A sum of squares for a Kitaev–Γ model on an open chain of three sites

Each site has a spin ½ with Pauli matrices X, Y, Z, and a string is a product of these. Enclose the lowest eigenvalue E₀ of
  (a) H = 2Z₁Z₂ + 2X₂X₃ + 2X₁Y₂ + 2Y₁X₂ − Y₂Z₃ − Z₂Y₃
  (b) H = 4Z₁Z₂ + 4X₂X₃ + X₁Y₂ + Y₁X₂ + Y₂Z₃ + Z₂Y₃

Bounds are rounded outwards (lower ones down, upper ones up). Percentages come from the rounded numbers as printed.

(a) Giving each term its own lowest eigenvalue, E₀ ≥ −10. The aim is to write the energy as a constant plus squares A†A, whose means cannot be negative. In A†A, two strings with real coefficients leave a cross term only if they commute, and a relative factor i reverses that. Take
  A₁ = 5 + 2Z₁Z₂ + 8X₁Y₂ + 5Y₁X₂ − 2Z₂Y₃ − 5iX₁Z₂X₃ − 2iY₁Z₂Z₃ − iX₁X₂Y₃ − X₁Z₃
    A₁†A₁ = 153 + 96Z₁Z₂ + 96X₁Y₂ + 82Y₁X₂ − 46Z₂Y₃ + 2X₁Z₃ + 2Z₁Y₃ + 12Y₁X₃ + 82X₂X₃ − 46Y₂Z₃
Let W = A₁†A₁, and compare it with the energy term by term:
operator | coefficient in W | in 48H
Z₁Z₂ | 96 | 96
X₂X₃ | 82 | 96
X₁Y₂ | 96 | 96
Y₁X₂ | 82 | 96
Y₂Z₃ | −46 | −48
Z₂Y₃ | −46 | −48
X₁Z₃ | 2 | 0
Z₁Y₃ | 2 | 0
Y₁X₃ | 12 | 0
1 | 153 | 0
So 48H = W − 153 + 14X₂X₃ + 14Y₁X₂ − 2Y₂Z₃ − 2Z₂Y₃ − 2X₁Z₃ − 2Z₁Y₃ − 12Y₁X₃. As ⟨W⟩ ≥ 0 and no string's mean exceeds 1 in size, E₀ ≥ (−153 − 14 − 14 − 2 − 2 − 2 − 2 − 12)/48 = −67/16 = −4.1875.

For an upper bound, take the uniform mixture with Y₁X₂ = X₂X₃ = −1. Only products of the fixed strings have nonzero means, so ⟨Z₁Z₂⟩ = ⟨X₁Y₂⟩ = ⟨Y₂Z₃⟩ = ⟨Z₂Y₃⟩ = 0. This gives ⟨H⟩ = 2·(−1) + 2·(−1) = −4.

Hence −4.1875 ≤ E₀ ≤ −4, a gap of 4.7% of the trial energy's depth below the spectrum's mean (at 0). Numerically (uncertified) E₀ ≈ −4.0000, so the lower bound has all of the slack.

(b) Term by term, E₀ ≥ −12. Take
  A₁ = Y₁X₂ − 8Z₂Y₃ − 2iZ₁Y₂X₃ + 8iZ₁X₂Z₃ − 2iY₁Y₂Y₃ − 9Z₁Y₃
    A₁†A₁ = 218 − 8X₁Z₃ + 36Z₂Y₃ + 32Y₁X₂ + 144Z₁Z₂ + 36Y₂Z₃ + 144X₂X₃ + 36X₁Y₂
Let W = A₁†A₁:
operator | in W | in 36H
Z₁Z₂ | 144 | 144
X₂X₃ | 144 | 144
X₁Y₂ | 36 | 36
Y₁X₂ | 32 | 36
Y₂Z₃ | 36 | 36
Z₂Y₃ | 36 | 36
X₁Z₃ | −8 | 0
1 | 218 | 0
So 36H = W − 218 + 4Y₁X₂ + 8X₁Z₃. Thus E₀ ≥ (−218 − 4 − 8)/36 = −115/18 ≥ −6.3889.

For an upper bound, take the state (unnormalized, with Z = 1 on ↑):
  3|↑↑↑⟩ − i|↑↑↓⟩ + 3i|↑↓↑⟩ − 7|↑↓↓⟩ + (−3 + i)|↓↑↑⟩ + 7i|↓↑↓⟩ − 3i|↓↓↑⟩ + |↓↓↓⟩ on sites 1, 2 and 3, with ⟨X₁Y₂⟩ = ⟨Y₂Z₃⟩ = 64/137, ⟨Y₁X₂⟩ = ⟨X₂X₃⟩ = ⟨Z₂Y₃⟩ = −96/137, ⟨Z₁Z₂⟩ = −97/137
This gives ⟨H⟩ = 4·(−97/137) + 4·(−96/137) + 64/137 − 96/137 + 64/137 − 96/137 = −836/137 ≤ −6.1021.

Hence −6.3889 ≤ E₀ ≤ −6.1021, a gap of 4.7% of the trial energy's depth below the spectrum's mean (at 0). Numerically E₀ ≈ −6.1414, so the lower bound has 86% of the slack.